7 repelling beads joined by 9 springs

Classical beads a to g move in three dimensions. Each of the springs ab, ag, bc, bf, bg, cd, de, ef, fg has the energy r²/2, and each of the 21 pairs of beads adds −ln r, r being their distance. Springs can cross. Enclose the lowest energy E₀.

Bounds are rounded outwards (lower ones down, upper ones up), the best c down, and energies in other dimensions up. Gaps come from the printed bounds.

For any w > 0, −ln r ≥ m(w) − wr²/2 with m = (1 + ln w)/2, and equality at w = 1/r². Giving each pair a weight w leaves Σ m(w) plus a quadratic form in the positions, with the matrix Ω = L − L(w), where L is the springs' graph Laplacian and L(w) that of the weights. So Ω ⪰ 0 proves E₀ ≥ Σ m(w).

Equal weights. The degrees are 2, 4, 2, 2, 2, 3, 3, and det(λ − L) = λ(λ² − 6λ + 7)(λ⁴ − 12λ³ + 49λ² − 78λ + 37). Its lowest nonzero root, 0.8111, must cover the eigenvalue 7w of L(w), so w = 0.1158 (rounded down) and E₀ ≥ −12.14.

Paths. There are 9, 9, 3 pairs at graph distances D = 1, 2, 3. Try w = c/D². By Cauchy–Schwarz a pair's r² is at most D times the sum of r² along a shortest path, so it loads each spring there by c/D, shared equally among such paths. The eight heaviest loads, divided by c, are
bc: 1 + 4/2 + (3/2)/3 = 3.5
ef: 1 + 3/2 + (3/2)/3 = 3
cd: 1 + 2/2 + (3/2)/3 = 2.5
bf: 1 + (5/2)/2 + (1/2)/3 = 2.4167
ab: 1 + (3/2)/2 + (3/2)/3 = 2.25
de: 1 + 2/2 + (1/2)/3 = 2.1667
fg: 1 + (3/2)/2 + 1/3 = 2.0833
bg: 1 + 1/2 + (1/2)/3 = 1.6667
Loads up to 1 keep Ω ⪰ 0, so c ≈ 0.2857. The unrounded c gives m ≈ −0.1264, −0.8195, −1.2250 and E₀ ≥ −12.19. Testing Ω directly allows c = 0.4102, for −8.40.

Free weights. E is convex in the Gram matrix of the beads, so its minimum in 6 dimensions is easy to find, and its unrounded distances give the best w, here rounded down.
pairs | D | r | w | m
ab | 1 | 1.541 | 0.42 | 0.0662
ag | 1 | 1.136 | 0.774 | 0.3719
bc | 1 | 2.011 | 0.247 | −0.1992
bf | 1 | 1.374 | 0.529 | 0.1816
bg | 1 | 1.143 | 0.765 | 0.3661
cd | 1 | 1.534 | 0.424 | 0.0710
de | 1 | 1.435 | 0.485 | 0.1382
ef | 1 | 1.854 | 0.29 | −0.1189
fg | 1 | 1.497 | 0.446 | 0.0963
ac | 2 | 3.479 | 0.0826 | −0.7469
af | 2 | 2.521 | 0.157 | −0.4258
bd | 2 | 3.171 | 0.0994 | −0.6543
be | 2 | 2.824 | 0.125 | −0.5397
ce | 2 | 2.168 | 0.212 | −0.2756
cf | 2 | 2.315 | 0.186 | −0.3410
cg | 2 | 3.092 | 0.104 | −0.6317
df | 2 | 2.779 | 0.129 | −0.5240
eg | 2 | 3.333 | 0.09 | −0.7040
ad | 3 | 4.712 | 0.045 | −1.0505
ae | 3 | 4.261 | 0.055 | −0.9502
dg | 3 | 4.041 | 0.0612 | −0.8968
Ω has the diagonal 0.466, 1.815, 0.744, 0.756, 0.743, 1.263, 0.76, and exact elimination finds only the positive pivots 0.466, 1.09, 0.343, 0.03, 0.07, 0.01. So E₀ ≥ −6.768. Weights of 14 digits (<0.01 s) give −6.748239, and with the best of 150 descents in 3D,
−6.748239 ≤ E₀ ≤ −6.748238.

Relative to the spring energy, which the virial theorem fixes at 10.5, the gap is 51% with equal weights, 52% with paths, 16% with the best c and under 0.0001% with free weights. The relaxed optimum spans 2 dimensions (numerically), with Σx² = 18.3, 3.48 along its principal axes. In a ground state the form ½ Σ Ω_ij x_i·x_j of the 14-digit weights can't exceed their gap, 1×10⁻⁶. Past its lowest 3, the eigenvalues of that Ω exceed 0.68, so the squared distances from a plane sum to at most 3×10⁻⁶. In 1D the best found is −5.286.